Stacking of close-packed layers, with V₂, V₃, V₄ and V₆

An infinite stack of close-packed layers has each layer in position A, B or C, unlike the one below. Let δₖ be 1 if layers i − k and i have the same position, and 0 otherwise. The energy is the sum over i of w = V₂δ₂ + V₃δ₃ + V₄δ₄ + V₆δ₆. Bound the least energy per layer, E₀, over all sequences, for (V₂, V₃, V₄, V₆) = (−7, 6, 1, 8), (2, 4, −1, 2) and (1, 1, −2, −1).

Call a layer h if its two neighbours have the same position, and c otherwise. Then δ₂ = 1 after h, δ₃ = 1 after cc, δ₄ = 1 after chc, hch or hhh and δ₆ = 1 after ccccc, cchcc, chcch, chchh, chhhc, hcchc, hchch, hchhh, hhchc, hhhch or hhhhh. A sequence is a walk v → v′ on 16 states, the last four symbols, and w(x) is the cost of appending x. For any function u, u(v′) − u(v) telescopes, so E₀ ≥ min [w + u(v′) − u(v)] over all steps. Any cycle's mean cost is an upper bound, and the best u reaches the minimum mean cycle.

For (−7, 6, 1, 8), no step is cheaper than appending h to cccc, so E₀ ≥ −7.

v | w(c) | w(h)
cccc | 14 | −7
ccch | 1 | −7
cchc | 14 | −6
cchh | 0 | −6
chcc | 6 | 1
chch | 1 | 1
chhc | 6 | −6
chhh | 8 | −6
hccc | 6 | −7
hcch | 9 | −7
hchc | 6 | 2
hchh | 0 | 2
hhcc | 6 | −7
hhch | 9 | −7
hhhc | 6 | 2
hhhh | 0 | 2

Write the state as abde, with c = +1 and h = −1. A linear program finds the best polynomial u of each degree.
Degree 1, 4 coefficients: u = (−5a − 5b − 13d − 13e)/6 gives E₀ ≥ −13/3. Then no excess Δ = w + u(v′) − u(v) + 13/3 is negative:

v | u | Δ(c) | Δ(h)
cccc | −6 | 55/3 | 5/3
ccch | −5/3 | 16/3 | 5/3
cchc | −5/3 | 47/3 | 0
cchh | 8/3 | 5/3 | 0
chcc | −13/3 | 31/3 | 29/3
chch | 0 | 16/3 | 29/3
chhc | 0 | 23/3 | 0
chhh | 13/3 | 29/3 | 0
hccc | −13/3 | 26/3 | 0
hcch | 0 | 35/3 | 0
hchc | 0 | 6 | 19/3
hchh | 13/3 | 0 | 19/3
hhcc | −8/3 | 26/3 | 0
hhch | 5/3 | 35/3 | 0
hhhc | 5/3 | 6 | 19/3
hhhh | 6 | 0 | 19/3

Δ vanishes along hchh → chhc → hhch → hchh, which repeats (chh), the polytype 9R with layers ABCBCACAB, so E₀ = (2V₂ + V₄)/3 = −13/3. No other cycle ties. A cheapest fault, …(chh) cchhchh (chh)…, pays 23/3 on chhc → hhcc and 5/3 on cchh → chhc, or 28/3 in all. Now vary V₃ alone. As E₀ is concave, certificates at the crossings and limits (not shown) prove the whole table.

a ground state | E₀ | range
(c) = 3C | 8 + V₃ | V₃ ≤ −62/3
(cccchh) = 18R | (3V₃ − 14)/6 | −62/3 ≤ V₃ ≤ −22/3
(cccchhhh) = 24R | (3V₃ − 26)/8 | −22/3 ≤ V₃ ≤ −26/5
(cchhhh) = 18R | (V₃ − 26)/6 | −26/5 ≤ V₃ ≤ 0
(chh) = 9R | −13/3 | V₃ ≥ 0

For (2, 4, −1, 2), no step is cheaper than appending c to ccch, so E₀ ≥ −1.

v | w(c) | w(h)
cccc | 6 | 2
ccch | −1 | 2
cchc | 6 | 1
cchh | 0 | 1
chcc | 4 | 4
chch | −1 | 4
chhc | 4 | 1
chhh | 2 | 1
hccc | 4 | 2
hcch | 1 | 2
hchc | 4 | 3
hchh | 0 | 3
hhcc | 4 | 2
hhch | 1 | 2
hhhc | 4 | 3
hhhh | 0 | 3

Karp's algorithm finds the cycle (ch) = 4H, which gives E₀ ≤ 1. Gaps are relative to the full range of the energy per layer, from the minimum to the maximum mean cycle, 5.
Degree 1, 4 coefficients: u = (e − 2a − 2b − 2d)/4 gives E₀ ≥ 1/2, a gap of 10%.
Degree 2, 10 coefficients: u = (−2a − 2b − 2d − de)/2 gives E₀ ≥ 1. Then no excess Δ = w + u(v′) − u(v) − 1 is negative:

v | u | Δ(c) | Δ(h)
cccc | −7/2 | 5 | 2
ccch | −5/2 | 0 | 2
cchc | −1/2 | 4 | 0
cchh | −3/2 | 2 | 2
chcc | −3/2 | 3 | 4
chch | −1/2 | 0 | 4
chhc | 3/2 | 2 | 0
chhh | 1/2 | 4 | 2
hccc | −3/2 | 1 | 0
hcch | −1/2 | 0 | 0
hchc | 3/2 | 0 | 0
hchh | 1/2 | 0 | 2
hhcc | 1/2 | 1 | 0
hhch | 3/2 | 0 | 0
hhhc | 7/2 | 0 | 0
hhhh | 5/2 | 0 | 2

Δ vanishes along chch → hchc → chch, which repeats (ch), the polytype 4H with layers ABCB, so E₀ = (V₂ + 2V₄ + V₆)/2 = 1. The only other such cycle, (chh) = 9R, shares no state with it, so there is no residual entropy. Now vary V₃ alone.

a ground state | E₀ | range
(c) = 3C | 2 + V₃ | V₃ ≤ −7/2
(cccch) = 10H | (3 + 3V₃)/5 | −7/2 ≤ V₃ ≤ −8/3
(cccchch) = 7H | (1 + 3V₃)/7 | −8/3 ≤ V₃ ≤ 1/4
(ccchch) = 18R | (1 + 2V₃)/6 | 1/4 ≤ V₃ ≤ 5/2
(ch) = 4H | 1 | V₃ ≥ 5/2

For (1, 1, −2, −1), no step is cheaper than appending c to hcch, so E₀ ≥ −2 − 1 = −3.

v | w(c) | w(h)
cccc | 0 | 1
ccch | −2 | 1
cchc | 0 | −1
cchh | 0 | −1
chcc | 1 | 0
chch | −2 | 0
chhc | 1 | −1
chhh | −1 | −1
hccc | 1 | 1
hcch | −3 | 1
hchc | 1 | −2
hchh | 0 | −2
hhcc | 1 | 1
hhch | −3 | 1
hhhc | 1 | −2
hhhh | 0 | −2

Degree 1, 4 coefficients: u = (a + b)/2 gives E₀ ≥ −2. Then no excess Δ = w + u(v′) − u(v) + 2 is negative:

v | u | Δ(c) | Δ(h)
cccc | 1 | 2 | 3
ccch | 1 | 0 | 3
cchc | 1 | 1 | 0
cchh | 1 | 1 | 0
chcc | 0 | 3 | 2
chch | 0 | 0 | 2
chhc | 0 | 2 | 0
chhh | 0 | 0 | 0
hccc | 0 | 4 | 4
hcch | 0 | 0 | 4
hchc | 0 | 3 | 0
hchh | 0 | 2 | 0
hhcc | −1 | 4 | 4
hhch | −1 | 0 | 4
hhhc | −1 | 3 | 0
hhhh | −1 | 2 | 0

Δ vanishes along hhhh → hhhh, which repeats (h), the polytype 2H with layers AB, so E₀ = V₂ + V₄ + V₆ = −2. The only other such cycle, (ch) = 4H, shares no state with it, so there is no residual entropy. Now vary V₄ alone.

a ground state | E₀ | range
(h) = 2H | V₄ | V₄ ≤ −1
(chchhh) = 6H | (2V₄ − 1)/3 | −1 ≤ V₄ ≤ 0
(cch) = 6H | (V₄ − 1)/3 | 0 ≤ V₄ ≤ 1
(c) = 3C | 0 | V₄ ≥ 1